Bounds on ground-state correlations in the extended Hubbard model on the triangular tube at n = 8/9

Spin-½ electrons move on an infinite one-dimensional lattice with sites A, B and C in each cell. Each cell's bonds, with the far end's cell offset in brackets, are of two types:
  α (legs): A–A(1), B–B(1), C–C(1)
  β (rungs): A–B, A–C, B–C
Each site has four bonds.

  H = Σ_bonds [−t T_ij + V n_i n_j] + Σ_sites U d_i,

with T_ij = Σ_σ (c†_iσ c_jσ + h.c.), n_i = n_i↑ + n_i↓ and d_i = n_i↑ n_i↓. Here t = 1, V = 1 and U = 12. There are n = 8/9 electrons per site, or 8/3 per cell, and e is the ground-state energy per site. What can be proved about ⟨d(A0)⟩ and ⟨T(A0,A1)⟩ and about other local means, in any ground state averaged over the translations and point symmetries of H? Sites are named by position, so B1 is site B of cell 1.

Bounds and proved ranges are rounded outwards (lower ends down, upper ends up), and a tiny safety margin can shift even round values. Percentages and ratios come from the printed numbers.

Averaging also over spin rotations changes none of the means bounded here. The state's expectation values (moments) have the given density, and obey four more kinds of constraint. Minimizing and maximizing a mean over all symmetric moments that do so is a semidefinite program, whose dual certifies the range.

Positivity: ⟨O†O⟩ ≥ 0 for every O on one bond, and for all linear combinations of the following. Operators are taken from windows: those of radius 0 to 3, counted in bonds, around the sites A0 A1 hold 2, 8, 14 and 20 sites. The largest supplies c_i; b_i. That of radius 1 supplies S_i; {n_i, n_i²}; c_i c_i; c†_i c_j; c_i c_j; ñ_i c_j; S_i c_j; c†_i c_j c_j; S_i S_j; S_i c_l. Here a pair i, j is a bond; l is two bonds from i; ñ_i = n_i − 1; b_iσ = (2n_i,−σ − 1)c_iσ; S is the spin. Adjoints and all spin components are included. These involve 798 moments and give e ≥ 0.747.

Energy: a ground state lies below every trial state. Uncorrelated sites, filled at random so as to minimize just the on-site terms, have energy 128/81. A Hartree–Fock state in a tripled cell (local spins up to 0.47, hardly any net spin, densities that differ by up to 0.15 on equivalent sites) gives e ≤ 1.065. Matrix-product states of bond dimension 16, 40 and 100 give e ≤ 0.956, 0.926 and 0.909. So the moments' energy is held below 0.909.

Stationarity: ⟨[H, O]⟩ = 0 for every number-conserving O. A search among O of low degree gave seven independent equations with no new moments.

Stability: the state is a ground state of H − μN for some chemical potential μ, so ⟨O†[H − μN, O]⟩ ≥ 0. This is imposed for linear combinations of one-site operators from the window of radius 1. Since μ is unknown, they have to conserve N. For Hermitian O it is the sum rule ⟨[O, [H, O]]⟩ ≥ 0, and with X_ij = Σ_σ (c†_iσ c_jσ + h.c.) n_i,−σ:
  O = d(A0) gives 2⟨X(A0,B0)⟩ + 2⟨X(A0,A1)⟩ ≥ 0;
  O = n(A0) gives 2⟨T(A0,B0)⟩ + 2⟨T(A0,A1)⟩ ≥ 0.

The table has the proved ranges as constraints are added, and then as some are weakened again.
constraints | ⟨d(A0)⟩ | ⟨T(A0,A1)⟩ | seconds
single bonds and energy | 0.0004 to 0.3045 | −0.220 to 1.778 | 0.1
positivity and energy | 0.0030 to 0.0698 | 0.209 to 0.899 | 13
+ stationarity | 0.0118 to 0.0556 | 0.212 to 0.768 | 12
+ stability | 0.0118 to 0.0556 | 0.212 to 0.768 | 11
all four, with the mean-field ceiling 1.065 | 0.0044 to 0.0774 | 0.054 to 0.837 | 11
no energy ceiling | 0.0000 to 0.4445 | −0.001 to 1.032 | 8
no energy ceiling and no stability | 0.0000 to 0.4445 | −1.025 to 1.032 | 9
For ⟨d(A0)⟩, stationarity narrows the range by 34%. With no ceiling it is 10 times as wide. For ⟨T(A0,A1)⟩, stationarity narrows the range by 19%. With no ceiling it is 1.9 times as wide, and there stability cuts 50% of the range.

With all constraints, and P_ij = c†_i↑ c†_i↓ c_j↓ c_j↑ + h.c., the proved ranges are these, beside uncertified values.
mean | bonds apart | proved range | best trial state | mean field
⟨d(A0)⟩ | 0 | 0.0118 to 0.0556 | 0.0233 | 0.0231
⟨T(A0,A1)⟩ | 1 | 0.212 to 0.768 | 0.412 | 0.344
⟨T(A0,B0)⟩ | 1 | 0.165 to 0.713 | 0.493 | 0.401
⟨T(A0,A2)⟩ | 2 | −0.401 to 0.462 | 0.086 | 0.037
⟨T(A0,B1)⟩ | 2 | −0.258 to 0.102 | −0.060 | −0.051
⟨S(A0)·S(B0)⟩ | 1 | −0.262 to 0.142 | −0.189 | −0.102
⟨S(A0)·S(A1)⟩ | 1 | −0.386 to 0.163 | −0.183 | −0.083
⟨S(A0)·S(B1)⟩ | 2 | −0.265 to 0.161 | 0.043 | 0.038
⟨S(A0)·S(A2)⟩ | 2 | −0.548 to 0.204 | −0.006 | −0.073
⟨n(A0) n(B0)⟩ | 1 | 0.712 to 0.827 | 0.765 | 0.764
⟨n(A0) n(A1)⟩ | 1 | 0.686 to 0.826 | 0.769 | 0.768
⟨n(A0) n(B1)⟩ | 2 | 0.721 to 0.858 | 0.782 | 0.778
⟨n(A0) n(A2)⟩ | 2 | 0.683 to 0.908 | 0.787 | 0.788
⟨P(A0,B0)⟩ | 1 | −0.018 to 0.055 | 0.015 | 0.016
⟨P(A0,A1)⟩ | 1 | −0.031 to 0.059 | 0.011 | 0.010

The sign of the spin correlation is left open for ⟨S(A0)·S(B0)⟩, ⟨S(A0)·S(A1)⟩, ⟨S(A0)·S(B1)⟩ and ⟨S(A0)·S(A2)⟩. The ranges exclude none of the mean-field values. The energy itself is known to 24% of the 0.671 gained over the uncorrelated sites: 0.747 ≤ e ≤ 0.909.